Which of P, Q, G, T1 and T2 are needed: 6 electrons in 7 orbitals of the molecule C=BOCO with its O3–C4 bond stretched to 2.15 Å

The molecule C₂H₅BO₂ (SMILES C=BOCO, with its heavy atoms numbered from the left), with its O3–C4 bond stretched from 1.41 to 2.15 Å. Bond lengths in Å: C1–B 1.39; B–O3 1.30; C1–H7 1.08. We keep 6 electrons in 7 localized RHF/6-31G orbitals, and freeze the other 32. Filled in the mean field: 1 = σ(B–O3), 2 = σ(C1–H7), 3 = π(C1–B). Empty: 4 = π*(B–O3), 5 = π*(C1–B), 6 = σ*(B–O3), 7 = σ*(C1–H7).

H = Σ h_pq E_pq + ½ Σ (pq|rs)(E_pq E_rs − δ_qr E_ps), where E_pq = a_p†a_q + b_p†b_q, and a and b annihilate up and down electrons. Our bounds are for this finite model, defined by these rounded integrals, with h_pq = h_qp, (pq|rs) = (qp|rs) = (rs|pq) and all others zero. Repulsion integrals under 5 were replaced by their mean field. All energies are in millihartree.
h11 = −2930, h22 = −2442, h33 = −2014, h44 = −1797, h55 = −1785, h66 = −1516, h77 = −1549, h12 = 10, h13 = 19, h16 = 48, h17 = −6, h23 = −1, h24 = 33, h26 = 4, h27 = −189, h35 = −77, h45 = −1, h46 = −3, h47 = −61, h56 = 6, h57 = −6, h67 = 17
(11|11) = 862, (11|22) = 198, (11|33) = 277, (11|44) = 472, (11|55) = 406, (11|66) = 670, (11|77) = 196, (22|22) = 669, (22|33) = 391, (22|44) = 268, (22|55) = 340, (22|66) = 217, (22|77) = 636, (33|33) = 424, (33|44) = 330, (33|55) = 396, (33|66) = 296, (33|77) = 389, (44|44) = 475, (44|55) = 400, (44|66) = 461, (44|77) = 265, (55|55) = 439, (55|66) = 406, (55|77) = 340, (66|66) = 582, (66|77) = 215, (77|77) = 652
(13|13) = 5, (14|14) = 21, (15|15) = 16, (16|16) = 147, (23|23) = 24, (24|24) = 15, (25|25) = 17, (27|27) = 156, (34|34) = 8, (35|35) = 99, (36|36) = 10, (37|37) = 16, (45|45) = 17, (46|46) = 47, (47|47) = 6, (56|56) = 38, (57|57) = 13
(11|13) = −6, (11|16) = −149, (11|17) = 6, (11|24) = 25, (11|26) = −9, (11|27) = 24, (11|35) = −86, (11|67) = −7, (22|16) = 21, (22|24) = −63, (22|26) = 15, (22|35) = 105, (22|47) = −11, (22|67) = 5, (33|16) = 32, (33|24) = −10, (33|27) = 79, (33|35) = 51, (33|47) = −13, (44|16) = 14, (44|24) = 24, (44|27) = 40, (44|35) = −59, (55|16) = 23, (55|27) = 70, (55|35) = −10, (55|47) = −11, (66|16) = −72, (66|24) = 24, (66|26) = −7, (66|27) = 30, (66|35) = −81, (66|67) = −5, (77|16) = 21, (77|24) = −58, (77|26) = 14, (77|27) = −13, (77|35) = 107, (77|47) = −10, (77|67) = 6
(13|15) = −7, (13|36) = 7, (13|56) = −13, (14|46) = 15, (15|36) = −9, (15|56) = 15, (16|27) = 5, (16|35) = −12, (23|25) = 19, (23|37) = 17, (23|57) = 15, (24|35) = −24, (25|37) = 14, (25|57) = 13, (26|35) = 7, (27|35) = 35, (27|47) = −23, (27|67) = 6, (34|45) = −9, (35|47) = −8, (35|67) = 5, (36|56) = −17, (37|57) = 14

We want the energy E of the lowest singlet to within 1. In which order should the standard conditions be added, and which make others redundant? The variational 2-RDM (two-electron reduced density matrix) lower bound, or bootstrap, is a semidefinite program. Its unknowns are the one- and two-body moments (expectation values), and it minimizes ⟨H⟩ under conditions that the true state meets. The moments that it finds, the minimizer, need not be those of any state. They can be taken real, and averaged over spin rotations. They obey the sum rules ⟨N⟩ = 6, ⟨E_pq N⟩ = 6⟨E_pq⟩ and ⟨S²⟩ = 0, with ⟨b_p†a_q S₊⟩ = 0 since S₊ = Σ a_p†b_p annihilates a singlet. The usual conditions are ⟨O†O⟩ ≥ 0 for every O that removes two electrons (the P condition), adds two (Q) or moves one (G), and each splits into a singlet and a triplet block by the spin of O. We start with Q alone. We leave aside doublet T2, which is by far the largest block. At each step we try several further conditions, and keep the cheapest that meets the target, or else the cheapest that gains at least three quarters as much as the best.

For orbital 1, say, α1 = a1†a1, β1 = b1†b1, α1′ = 1 − α1, n1 = E11, m1 = 2 − n1, S1 is its spin, and z1, s1 and d1 project on zero, single and double occupation. A configuration lists the number of electrons in each orbital. The upper bound comes from a trial state, here the lowest singlet eigenvector, at −9450.105. Its main configurations, with their weights rounded down, are 2220000 97.0%, 2200200 1.5%, 2020002 0.74%, 0220020 0.28%, 2110101 0.15%, 2111100 0.11%. Numbers are computed in floating point unless they are called proved. Proved bounds are rounded outwards. Unproved energies and gains can be off by 1 in their last digit, as we round them so that they add up. Working uses the printed numbers, an expectation value given without working uses the unrounded moments, and a 0 may be a small number rounded.

Step 1. Q alone gives −14519.326, which leaves a gap of 5069.221. We show a few of the moments, rounded, in units of 10⁻³. We mostly pick ones that differ a lot from the trial state's, or that a test below depends on.
moment | meaning | trial state | minimizer
d6 | σ*(B–O3) doubly occupied | 3 | −2921
d7 | σ*(C1–H7) doubly occupied | 8 | −2935
n7 | electrons in σ*(C1–H7) | 17 | −1940
n6n7 | electrons in σ*(B–O3) times electrons in σ*(C1–H7) | 0 | 15353
S6·S7 | spin correlation of σ*(B–O3) and σ*(C1–H7) | 0 | −2895
E61 | an electron from σ(B–O3) to σ*(B–O3) | 8 | 522
E74 | an electron from π*(B–O3) to σ*(C1–H7) | 0 | 359
Against the trial state, the minimizer changes the terms of H that move no electrons by −4832.71. Among the others, it saves most on moving an electron from σ(B–O3) to σ*(B–O3) (−140.29), then an electron from π*(B–O3) to σ*(C1–H7) (−101.05).

To find the numbered tests, we scan thousands of simple inequalities at the minimizer, and pick a few that it breaks, favouring short ones with a large estimated gain.

(1) An odd number of electrons in π(C1–B), σ*(B–O3) and σ*(C1–H7) leaves a net spin. With Y = m3 + n6 − n7 − 1 and T = S3 + S6 + S7, Y + 2Tz is odd, so its square is at least 1, and averaging over rotations gives 3Y² + 4T² ≥ 3.
⟨Y²⟩ = ⟨1 − m3 − n6 + 3 n7 + 2 z3 + 2 d6 + 2 d7 + 2 m3n6 − 2 m3n7 − 2 n6n7⟩ = 1000 − 0 − (−1927) + 3(−1940) + 2(0) + 2(−2921) + 2(−2935) + 2(0) − 2(0) − 2(15353) = −45311
⟨T²⟩ = ⟨¾ s3 + ¾ s6 + ¾ s7 + 2 S3·S6 + 2 S3·S7 + 2 S6·S7⟩ = ¾(0) + ¾(3915) + ¾(3930) + 2(0) + 2(0) + 2(−2895) ≈ 94
⟨3Y² + 4T² − 3⟩ = 3(−45311) + 4(94) − 3000 = −138557, which is impossible. The trial state gives 194.

(2) This tests a diagonal element of P on σ*(B–O3), with u = a6b6.
⟨u†u⟩ = ⟨α6β6⟩ = −2921, which is impossible. The trial state gives 3.

Erdahl's T1 condition is ⟨O†O + OO†⟩ ≥ 0 for any sum O of products of three annihilators. The three-body terms cancel. T2 is like T1, but for products of a creator followed by two annihilators. Doublet or quartet limits O to that spin.
A condition's cost is its number of Lagrange multipliers: one for an equation or inequality, and r(r + 1)/2 for each spin block with r rows, which makes 3724 for P, Q and G. Its least eigenvalue is that of its matrix at the current minimizer, in the moments' units, with a row for each distinct product of operators. Its gain is the rise in the bound when we add it and solve again.
condition | cost | least eigenvalue | gain
singlet P | 406 | −2998 | 4301.422
triplet P | 231 | −1000 | 3762.941
singlet G | 1225 | −11995 | 5048.141
triplet G | 1225 | −5998 | 4776.882
doublet T1 | 6328 | −2999 | 5017.547
quartet T1 | 630 | −1000 | 3691.667
quartet T2 | 10878 | −5998 | 5046.345
We keep singlet P, and the gap falls to 767.799.

Step 2.
moment | meaning | trial state | minimizer
n4n6 | electrons in π*(B–O3) times electrons in σ*(B–O3) | 0 | −2395
n6n7 | electrons in σ*(B–O3) times electrons in σ*(C1–H7) | 0 | 5558
S4·S6 | spin correlation of π*(B–O3) and σ*(B–O3) | 0 | −599
S6·S7 | spin correlation of σ*(B–O3) and σ*(C1–H7) | 0 | 1389
E53 | an electron from π(C1–B) to π*(C1–B) | −28 | −389
With K = n4 + n5 + n6 + n7 electrons excited, ⟨K(K − 1)⟩/⟨K⟩ would be 1 for double excitations alone. It is 1.02 in the trial state and 2.29 in the minimizer, whose excitations come in larger bunches.

(3) The spin of σ*(B–O3) can't pair fully with σ(B–O3) and π*(B–O3) at once. They have spin j ≤ 1, and its product with a spin ½ is at least −(j + 1)/2. So S6·(S1 + S4) ≥ −s6.
⟨s6 + S1·S6 + S4·S6⟩ = −9 + (−4) + (−599) = −612, which is impossible. The trial state gives 0.3.

(4) This tests the spins and occupations of π*(B–O3) and σ*(B–O3) with the P operators u = a4b6 and v = b4a6.
⟨u†u⟩ = ⟨α4β6⟩ = −399, which is already impossible
⟨v†v⟩ = ⟨β4α6⟩ = −399, which is already impossible
⟨u†v⟩ = ⟨−a4†b6†b4a6⟩ = −399
For O = u + v, ⟨O†O⟩ = −399 + (−399) + 2(−399) = −1596, which is impossible. The trial state gives 0.

condition | cost | least eigenvalue | gain
triplet P | 231 | −906 | 716.406
singlet G | 1225 | −2920 | 754.793
triplet G | 1225 | −980 | 661.053
doublet T1 | 6328 | −931 | 761.884
quartet T1 | 630 | −995 | 730.701
quartet T2 | 10878 | −1443 | 762.355
We keep triplet P, and the gap falls to 51.393.

Step 3.
moment | meaning | trial state | minimizer
d5 | π*(C1–B) doubly occupied | 15 | 33
m1n4 | holes in σ(B–O3) times electrons in π*(B–O3) | 0 | 47
m2n5 | holes in σ(C1–H7) times electrons in π*(C1–B) | 4 | 89
m3n7 | holes in π(C1–B) times electrons in σ*(C1–H7) | 2 | 90
E72² | a pair from σ(C1–H7) to σ*(C1–H7) | −173 | −331
⟨K(K − 1)⟩/⟨K⟩ is 3.44, against 1.02 in the trial state.

(5) This tests a diagonal element of T1 on σ(B–O3), π*(B–O3) and σ*(B–O3), with u = a1a4b6, writing (u,v) for ⟨u†v + vu†⟩.
(u,u) = ⟨α1α4β6 + α1′α4′β6′⟩ = ⟨α1′ − α1′α4 − α1′β6 + α4β6⟩ = 12 − 12 − 12 + 0 = −12, which is impossible. The trial state gives 0.1.

(6) This tests the amplitude for moving two electrons from σ(C1–H7) and π(C1–B) to π*(B–O3) and π*(C1–B) with the T2 operators u = b5†a4a5, v = b3†a3a7 and w = b5†a2a3.
(u,u) = ⟨α4α5β5′ + α4′α5′β5⟩ = ⟨β5 + α4α5 − α4β5 − α5β5⟩ = 26 + 17 − 12 − 33 = −2, which is already impossible
(v,v) = ⟨α3β3′α7 + α3′β3α7′⟩ = ⟨α3′ − α3′β3′ − α3′α7 + β3′α7⟩ = 37 − 35 − 22 + 23 = 3
(w,w) = ⟨α2α3β5′ + α2′α3′β5⟩ = ⟨1 − α2′ − α3′ − β5 + α2′α3′ + α2′β5 + α3′β5⟩ = 1000 − 27 − 37 − 26 + 20 + 23 + 25 = 978
(u,v) = 0
(u,w) = ⟨a4†a5†a3a2⟩ = 119
(v,w) = ⟨a7†b5†b3a2⟩ = −83
For O = 7u − 4v − w, (O,O) = 49(−2) + 16(3) + 978 − 56(0) − 14(119) + 8(−83) = −1402, which is impossible. The trial state gives 675.

condition | cost | least eigenvalue | gain
singlet G | 1225 | −142 | 42.063
triplet G | 1225 | −21 | 11.587
doublet T1 | 6328 | −60 | 45.563
quartet T1 | 630 | −22 | 15.937
quartet T2 | 10878 | −67 | 46.340
We keep singlet G, and the gap falls to 9.330.

Step 4. The unit is now 10⁻⁴.
moment | meaning | trial state | minimizer
z1 | σ(B–O3) empty | 31 | 60
m1n4 | holes in σ(B–O3) times electrons in π*(B–O3) | 3 | 84
m3n7 | holes in π(C1–B) times electrons in σ*(C1–H7) | 25 | 386
n5n7 | electrons in π*(C1–B) times electrons in σ*(C1–H7) | 22 | 296
E72² | a pair from σ(C1–H7) to σ*(C1–H7) | −1732 | −2088
Against the trial state, the minimizer changes the terms of H that move no electrons by +9.59. Among the others, it saves most on moving a pair from σ(C1–H7) to σ*(C1–H7) (−5.54), then a pair from σ(B–O3) to σ*(B–O3) (−5.21), then two electrons from σ(C1–H7) and π(C1–B) to π*(C1–B) and σ*(C1–H7) (−1.99).
⟨K(K − 1)⟩/⟨K⟩ is 2.54, against 1.02 in the trial state.

(7) This tests the spins and occupations of σ(B–O3), π*(B–O3) and σ*(B–O3) with the T1 operators u = a1a4b6 and v = b1a4a6.
(u,u) = ⟨α1α4β6 + α1′α4′β6′⟩ = ⟨α1′ − α1′α4 − α1′β6 + α4β6⟩ = 42 − 18 − 31 + 0 = −7, which is already impossible
(v,v) = ⟨β1α4α6 + β1′α4′α6′⟩ = ⟨β1′ − β1′α4 − β1′α6 + α4α6⟩ = 42 − 24 − 31 + 1 = −12, which is already impossible
(u,v) = ⟨−a1†b6†b1a6⟩ = −12
For O = u + v, (O,O) = −7 + (−12) + 2(−12) = −43, which is impossible. The trial state gives 1.8.

(8) This tests a diagonal element of T2 on σ(B–O3) and σ*(B–O3), with u = b1†a1a6.
(u,u) = ⟨α1β1′α6 + α1′β1α6′⟩ = ⟨α1′ − α1′β1′ − α1′α6 + β1′α6⟩ = 42 − 60 − 42 + 31 = −29, which is impossible. The trial state gives 1.3.

condition | cost | least eigenvalue | gain
triplet G | 1225 | −155 | 6.024
doublet T1 | 6328 | −128 | 8.097
quartet T1 | 630 | −35 | 2.413
quartet T2 | 10878 | −161 | 8.768
We keep quartet T2, and the gap falls to 0.562.

That meets the target. Have later blocks made earlier ones redundant? We try without each, as long as one of P, Q and G stays whole to keep the moments bounded.
without | cost saved | gap
singlet Q | 406 | 2.374
triplet Q | 231 | 0.562
singlet P | 406 | 1.004
triplet P | 231 | 0.562
singlet G | 1225 | 5.053
quartet T2 | 10878 | 9.330
We drop triplet Q, the most costly that the target can spare.

without | cost saved | gap
singlet Q | 406 | 2.583
singlet G | 1225 | 5.059
quartet T2 | 10878 | 10.507
The target needs each of these.

T2′ extends T2 by letting each of its two squares add its own single annihilators, on any of the same orbitals, to O.
We are left with singlet Q, singlet P, triplet P, singlet G and quartet T2, which cost 13146 and leave 0.562. For comparison, P, Q and G leave 3.306, and all nine blocks leave 0.253. Adding all of T2′ to those, at a cost of 74781, would leave 0.026.

For the conditions that we kept, the Lagrange multipliers write H as a constant plus terms with nonnegative expectation values (a sum-of-squares certificate, too long to print). Rounding them and the trial state, checking in exact arithmetic and rounding the result outwards proves −9450.667 ≤ E ≤ −9450.104.
Evaluating the certificate in the trial state shows where the remaining gap is, rounded so as to add up: 0.066 in singlet Q, 0.025 in singlet P, 0.156 in singlet G and 0.315 in quartet T2. The other condition has under 0.001.